Two spinless fermions on a ring with a sideways force

Two spinless fermions (ħ = m = 1) move in the continuum on a ring of circumference 4, with −2 ≤ x ≤ 2, in the potential v(x) = −0.5 cos(πx/2). They have the Gaussian repulsion w(r) = 0.5 exp(−4r²) along the chord r = (4/π)|sin(πΔx/4)|. E is the lowest level without flux. What does a flux Φ of half a quantum do?

Bounds, including those on one-particle levels, are rounded outwards (lower ones down, upper ones up). Gaps come from the printed numbers.

The lowest one-particle levels are:
Φ | orbital | free wavenumber | energy to first order in v | certified at least
0 | 1 | 0 | 0 + 0 | −0.0950
0 | 2, 3 | ±(1/2)π | 1.2337 + 0 ± 0 | 1.2168, 1.3117
0 | 4, 5 | ±π | 4.9348 + 0 ± 0 | 4.9415, 4.9416
½ | 1, 2 | ±(1/4)π | 0.3084 + 0 ± 0.2500 | 0.0355, 0.5304
½ | 3, 4 | ±(3/4)π | 2.7758 + 0 ± 0 | 2.7860, 2.7911
Dropping w gives E ≥ −0.0950 + 1.2168 = 1.1218.

A preliminary trial state gives E ≤ 1.15. Bazley's inequality w ≥ P[P(w + c)⁻¹P]⁻¹P − c holds for any projection P and shift c > 0. If P keeps the orbital products with energy under the cutoff 1.15 + c, all others stay at or above 1.15, and a finite matrix gives the bound. For the orbitals (1,2) alone, ⟨w⟩ ≈ 0.118 − 0.093 ≈ 0.025 would become 1/16.56 − 0.05 ≈ 0.010 at c = 0.05. The cutoff 1.2 keeps one state and gives 1.132. The final trial state's main configurations in the first eight orbitals have these uncertified weights.
orbitals | energy | in that matrix's lowest state | in the final trial state
(1,2) | −0.0950 + 1.2168 = 1.1218 | 1.0000 | 0.9998
all others | – | under 0.0005 | 0.0002

Rayleigh–Ritz gives upper bounds, and gaps are relative to w's effect, 0.0242.
c | cutoff | states | lower | upper | gap | time
0.05 | 1.2 | 1 | 1.132 | 1.147 | 62% | 20 ms
3 | 4.15 | 3 | 1.1453 | 1.1465 | 5.0% | 20 ms
10 | 11.15 | 12 | 1.14593 | 1.14608 | 0.62% | 20 ms
30 | 31.15 | 37 | 1.1459953 | 1.1459982 | 0.012% | 20 ms
At the fixed cutoff 11.15, c = 0.5 gives 1.144046, c = 5 gives 1.145802, c = 10 gives 1.145936 and c = 11 gives only the omitted states' 11.15 − 11 = 0.15. Altogether 1.1459953 ≤ E ≤ 1.1459982.

The same method encloses the other state.
state | bound without w | main orbitals and weight | lower | upper | minus E
lowest level at Φ = ½ | 0.5659 | (1,2), over 99% | 0.5873818 | 0.5873839 | [−0.5586164, −0.5586114]
The flux lowers the ground state by between 0.5586114 and 0.5586164.

Other repulsions give:
w | ground state at Φ = 0 | at Φ = ½ | shift
0.05 exp(−4r²) | [1.12435, 1.12436] | [0.56820, 0.56821] | [−0.55616, −0.55614]
0.125 exp(−4r²) | [1.12802, 1.12803] | [0.57144, 0.57145] | [−0.55659, −0.55657]
0.25 exp(−4r²) | [1.13407, 1.13409] | [0.57681, 0.57682] | [−0.55728, −0.55725]
0.75 exp(−4r²) | [1.15765, 1.15766] | [0.59774, 0.59775] | [−0.55992, −0.55990]